Zero-range trimers of one atom each of ⁵³Cr, ⁴¹K and ²³Na

One atom each of ⁵³Cr, ⁴¹K and ²³Na are at rest in the continuum, with orbital angular momentum L = 0. Units are such that ħ²/2m = 23/53, 23/41 and 1. The ⁵³Cr–⁴¹K, ⁵³Cr–²³Na and ⁴¹K–²³Na pairs have zero-range s-wave forces, which act only while the third particle's wave number q is below Λ = 1. The scattering length is a₁ = −30, −200, −3000, ∞, 1000, 300 or 20 for the first, with a₂ = −50 and a₃ = 200. Enclose the trimers' energies E = −B.

Bounds and ranges are rounded outwards (lower ends down, upper ends up), with λ and each entry of Schur's maximum rounded up. Percentage excesses come from the printed bounds.

Counting levels. Below the dimer threshold, the number of levels under −B equals the number of eigenvalues above 1 of the Skorniakov–Ter-Martirosian kernel K(q, q′) on 0 < q < Λ (Birman–Schwinger). With k = ħ²/2m, a pair ij and its spectator l have kinetic energy κp² + νq², where κ = kᵢ + kⱼ and ν = kₗ + kᵢkⱼ/κ, and d(q) is the pair's inverse scattering amplitude. Passing a particle k from a pair κ to a pair κ′ contributes w/(π sin φ) times the Legendre function Q₀(z) = artanh(1/z), where sin φ = k/√(κκ′) and w counts the exchanges:
⁵³Cr–⁴¹K has κ ≈ 0.9949 and ν = 117/94, so d₁(q) = √(1.251q² + 1.005B) − 1/a₁;
⁵³Cr–²³Na has κ = 76/53 and ν ≈ 0.8636, so d₂(q) = √(0.6023q² + (53/76)B) − 1/a₂;
⁴¹K–²³Na has κ = 64/41 and ν ≈ 0.7933, so d₃(q) = √(0.5082q² + (41/64)B) − 1/a₃;
w = 1 and sin φ ≈ 0.3633 give K₁₂ ≈ 0.8761 Q₀[((76/53)q² + 0.9949q′² + B)/((46/53)qq′)]/√(d₁(q) d₂(q′));
w = 1 and sin φ ≈ 0.4501 give K₁₃ ≈ 0.7071 Q₀[((64/41)q² + 0.9949q′² + B)/((46/41)qq′)]/√(d₁(q) d₃(q′));
w = 1 and sin φ ≈ 0.6684 give K₂₃ ≈ 0.4762 Q₀[((64/41)q² + (76/53)q′² + B)/(2qq′)]/√(d₂(q) d₃(q′)).
K is symmetric, and its other blocks vanish. These decimals are rounded, and everything is calculated from the unrounded κ, ν and sin φ.

Scale invariance. At B = 1/a = 0 and without the cut-off, each block multiplies q^(is − 1/2) by 2w sinh(φs)/[s sin 2φ cosh(πs/2)], with q measured in units of √κ. At s = 0 these form the matrix [0, 1.0985, 1.1616; 1.0985, 0, 1.4725; 1.1616, 1.4725, 0], whose top eigenvalue is at most λ = 2.496. It falls to 1 at s₀ ∈ [1.03690, 1.03691], so when every a is infinite there is an Efimov tower, with energy ratios tending to exp(2π/s₀) ≈ 428.2. Since Q₀ is positive and falls as B grows, Schur's test rules out levels below −B if d(q) ≥ λq√(ν/κ) for all q < Λ. Take a₁ = 300, where the threshold is at B ≈ 3.902×10⁻⁵. The worst q is Λ, so B ≤ max of κ(λΛ√(ν/κ) + 1/a)² − νΛ², that is of 6.53, 4.41 and 4.18.

Sharper tests. A trace of K² or K⁴ below 1 also excludes levels. For two-sided bounds, K is interpolated at n Gauss points on each of about 6 panels (more at shallower depths). Analyticity bounds the error in the Hilbert–Schmidt norm by a δ ∝ 3⁻ⁿ, and no eigenvalue moves by more. For the lowest level:
test | B ≥ | B ≤ | its excess over the best lower bound | time
Schur's test | – | 6.53 | 14817% | <0.01 s
tr K² < 1 | – | 0.0962 | 120% | 0.1 s
tr K⁴ < 1 | – | 0.0506 | 16% | 0.1 s
n = 7, δ ≈ 0.071 | 0.019 | 0.065 | 48% | 0.3 s
n = 10, δ ≈ 0.0026 | 0.0431 | 0.0445 | 1.7% | 0.2 s
n = 14, δ ≈ 3.3×10⁻⁵ | 0.043768 | 0.043785 | 0.020% | 0.2 s
n = 19, δ ≈ 1.3×10⁻⁷ | 0.04377606 | 0.04377623 | 0.00039% | 0.3 s
At that level K's largest eigenvalues in size are about 1.000, −0.591, −0.410, 0.197 and −0.124; all but the 1 are slack in the traces. The leading eigenvector is 29% ⁵³Cr–⁴¹K, 35% ⁵³Cr–²³Na and 36% ⁴¹K–²³Na. As the depth below threshold shrinks, the three highest eigenvalues rise (uncertified; the trace runs over all, unrounded):
depth | first | second | third | tr K²
4 | 0.0547 | 0.00031 | 2.9×10⁻⁶ | 0.004544
0.4 | 0.4254 | 0.0285 | 0.00232 | 0.2758
0.04 | 1.021 | 0.2072 | 0.0428 | 1.650
0.004 | 1.456 | 0.5001 | 0.1612 | 3.642
0.0004 | 1.716 | 0.7891 | 0.3285 | 5.620
4×10⁻⁶ | 1.944 | 1.158 | 0.5930 | 8.649
4×10⁻⁸ | 1.986 | 1.228 | 0.6394 | 9.372

The spectrum, with n = 19 (14 for the last column) and up to five levels. Depths are measured from the threshold.
a₁ | threshold B | depths of the levels | any other is shallower than
−30 | 3.902×10⁻⁵ | [0.03963, 0.03964] | 4×10⁻⁹
−200 | 3.902×10⁻⁵ | [0.04275, 0.04276]; [1.547×10⁻⁵, 1.548×10⁻⁵] | 4×10⁻⁹
−3000 | 3.902×10⁻⁵ | [0.04330, 0.04331]; [3.096×10⁻⁵, 3.097×10⁻⁵] | 4×10⁻⁹
∞ | 3.902×10⁻⁵ | [0.04334, 0.04335]; [3.243×10⁻⁵, 3.244×10⁻⁵] | 4×10⁻⁹
1000 | 3.902×10⁻⁵ | [0.04345, 0.04346]; [3.716×10⁻⁵, 3.717×10⁻⁵] | 4×10⁻⁹
300 | 3.902×10⁻⁵ | [0.04373, 0.04374]; [5.051×10⁻⁵, 5.052×10⁻⁵] | 4×10⁻⁹
20 | 0.002487 | [0.04738, 0.04739] | 2×10⁻⁷